Lehmann's bounds on three ¹Σ⁺ levels of FHe⁹⁺ at R = 0.3 bohr

Two electrons move in the continuum around fixed nuclei: F and He are a distance R apart, where R = 0.3. In atomic units Ĥ = h₁ + h₂ + 1/r₁₂, with h = −∇²/2 − 9/r_F − 2/r_He. Energies omit the nuclear repulsion, 18/0.3 = 60. The point group is C∞v, of whose rotations about the z axis only multiples of 45° are used to sort the states. In the sector ¹Σ⁺ (totally symmetric), the levels are E₀ ≤ E₁ ≤ …, with each multiplet counted once. Enclose the lowest few together.

Energy bounds are rounded outwards (lower ones and ρ down, upper ones up), and certified gaps are rounded up. Heights above E₀ and their percentages come from the printed bounds.

The states of h below −3.2 are counted by the eigenvalues above 1 of its Birman–Schwinger kernel. Expanding that in 1300 Sturmians, with a bound on the rest, shows that eigenvalue number 31 is at most 0.883, so there are only 30: 10×σ + 6×π + 3×δ + φ. Gaussian orbitals |i⟩ approximate those, and 3×π + 5×σ + δ more allow for correlation. Bounds on their residuals prove h ≥ Σ eᵢ|i⟩⟨i| − 3.2(1 − P), where P projects on all 43. These are the main ones used below, with their radius about the centre of charge, their mean inverse distance from each kind of centre (which shows where they sit) and their e:

orbital | √⟨r²⟩ | ⟨1/r_F⟩ | ⟨1/r_He⟩ | e
1σ | 0.195 | 9.01 | 3.44 | −47.215
2σ | 0.476 | 2.89 | 3.81 | −16.613
3σ | 0.663 | 2.42 | 1.58 | −13.142
4σ | 1.2 | 1.25 | 1.46 | −7.079
5σ | 1.0 | 1.27 | 1.33 | −6.882
6σ | 1.4 | 1.12 | 0.85 | −6.104
7σ | 2.2 | 0.70 | 0.78 | −3.921

Without repulsion a configuration has its bare energy, the sum of its e. A state with an electron outside P is only known to lie above −47.215 − 3.2 = −50.415, a ceiling on every bound from these orbitals. Bazley's projection restores part of the repulsion: by Cauchy–Schwarz, 1/r₁₂ is at least the operator that is (Q r₁₂ Q)⁻¹ on a set Q of configurations and 0 elsewhere, so that replacement lowers every level.

Alone in Q, a configuration is lifted by 1/⟨r₁₂⟩, which is less than its true ⟨1/r₁₂⟩, while the others stay at their bare energies. The lowest few are:

sector | configuration | bare | ⟨r₁₂⟩ | bare + 1/⟨r₁₂⟩ | ⟨1/r₁₂⟩
¹Σ⁺ | (1σ)² | −47.215 − 47.215 = −94.430 | 0.2413 | −90.29 | 5.65
¹Σ⁺ | 1σ 2σ | −47.215 − 16.613 = −63.828 | 0.4650 | −61.68 | 2.95
¹Σ⁺ | 1σ 3σ | −47.215 − 13.142 = −60.357 | 0.6175 | −58.74 | 2.28
¹Σ⁺ | 1σ 4σ | −47.215 − 7.079 = −54.294 | 1.118 | −53.40 | 1.24
¹Σ⁺ | 1σ 5σ | −47.215 − 6.882 = −54.097 | 0.9546 | −53.05 | 1.28
¹Σ⁺ | 1σ 6σ | −47.215 − 6.104 = −53.319 | 1.328 | −52.57 | 1.07
¹Σ⁺ | 1σ 7σ | −47.215 − 3.921 = −51.136 | 2.046 | −50.65 | 0.691

That projection supplies a ρ ≤ Eₙ. Take the lowest n Ritz functions ψ of K correlated Gaussians, with upper bounds λ and residuals r = (Ĥ − λ)ψ. If their matrix of (Ĥ − x)(Ĥ − ρ) has k negative eigenvalues, then at least k levels lie between x and ρ, so Eₙ₋ₖ > x. That is Lehmann's bound. Even with half its kinetic energy, h is certified to stay above −89. So with T the electrons' kinetic energy and any s > 0, Ĥ + c ≥ (T + s)/2 for c = 178 + s/2. Dividing the product by Ĥ + c gives a weighted bound, in which (ρ + c)μ takes the place of ‖r‖² when x is near λ, for a certified μ ≥ 2⟨r|(T + s)⁻¹|r⟩. For comparison, "one by one" estimates the gap from applying that to single functions from the top down, each taking as its ρ the better of the result for the level above and Bazley's bound on it.

¹Σ⁺ has 15·16/2 (σ⊗σ) + 9·10/2 (π⊗π) + 4·5/2 (δ⊗δ) + 1·2/2 (φ⊗φ) = 176 configurations. With Q made from the lowest orbitals:

orbitals | size of Q | E₀ ≥ | E₁ ≥ | E₂ ≥ | E₃ ≥
1 | 1 | −90.286 | −63.828 | −60.357 | −54.294
2 | 3 | −90.222 | −61.637 | −60.357 | −54.294
4 | 4 | −90.208 | −61.632 | −60.357 | −54.294
5 | 7 | −90.113 | −61.629 | −58.658 | −54.294
7 | 16 | −90.097 | −61.536 | −58.655 | −53.349
13 | 22 | −90.091 | −61.532 | −58.652 | −53.348
17 | 52 | −90.060 | −61.502 | −58.578 | −53.302
30 | 83 | −90.048 | −61.500 | −58.554 | −53.302
36 | 121 | −89.886 | −61.336 | −58.419 | −53.209
43 | 176 | −89.299 | −61.129 | −58.254 | −53.141

Take n = 3, ρ = −53.15, s = 50 and c = 203. In brackets is each Ritz value's gap to its weighted lower bound, with both rounded outwards:

K | λ₀ | λ₁ | λ₂ | seconds
12 | −88.668 (2.723) | −60.357 (22.915) | −57.737 (21.296) | 0.6
24 | −88.882 (0.448) | −60.851 (6.488) | −58.107 (3.292) | 1.3
48 | −88.919 (0.067) | −60.990 (0.615) | −58.168 (0.603) | 3.0
96 | −88.9250 (0.0053) | −61.003 (0.052) | −58.177 (0.051) | 7.9
192 | −88.92547 (0.00053) | −61.0042 (0.0067) | −58.1777 (0.0072) | 23
384 | −88.925514 (0.000063) | −61.00441 (0.00081) | −58.17782 (0.00084) | 83

At K = 384, the certified gaps compare with the estimates from the matrix's diagonal alone:

level | ‖r‖²/(ρ − λ) | unweighted gap | μ(ρ + c)/(ρ − λ) | weighted gap | one by one
E₀ | 33.5/35.775514 ≈ 0.94 | 0.95 | 1.47×10⁻⁵·149.85/35.775514 ≈ 6.2×10⁻⁵ | 0.000063 | 7.5×10⁻⁵
E₁ | 31.1/7.85441 ≈ 4.0 | 4.0 | 4.22×10⁻⁵·149.85/7.85441 ≈ 0.00081 | 0.00081 | 0.0022
E₂ | 30.4/5.02782 ≈ 6.0 | 6.1 | 2.79×10⁻⁵·149.85/5.02782 ≈ 0.00083 | 0.00084 | 0.00083

level | leading configurations (uncertified) | best enclosure | height above E₀
E₀ | (1σ)² over 99% | [−88.925577, −88.925514] | —
E₁ | 1σ 2σ 98% | [−61.00522, −61.00441] | [27.920294, 27.921167] (±0.0016%)
E₂ | 1σ 3σ 98% | [−58.17866, −58.17782] | [30.746854, 30.747757] (±0.0015%)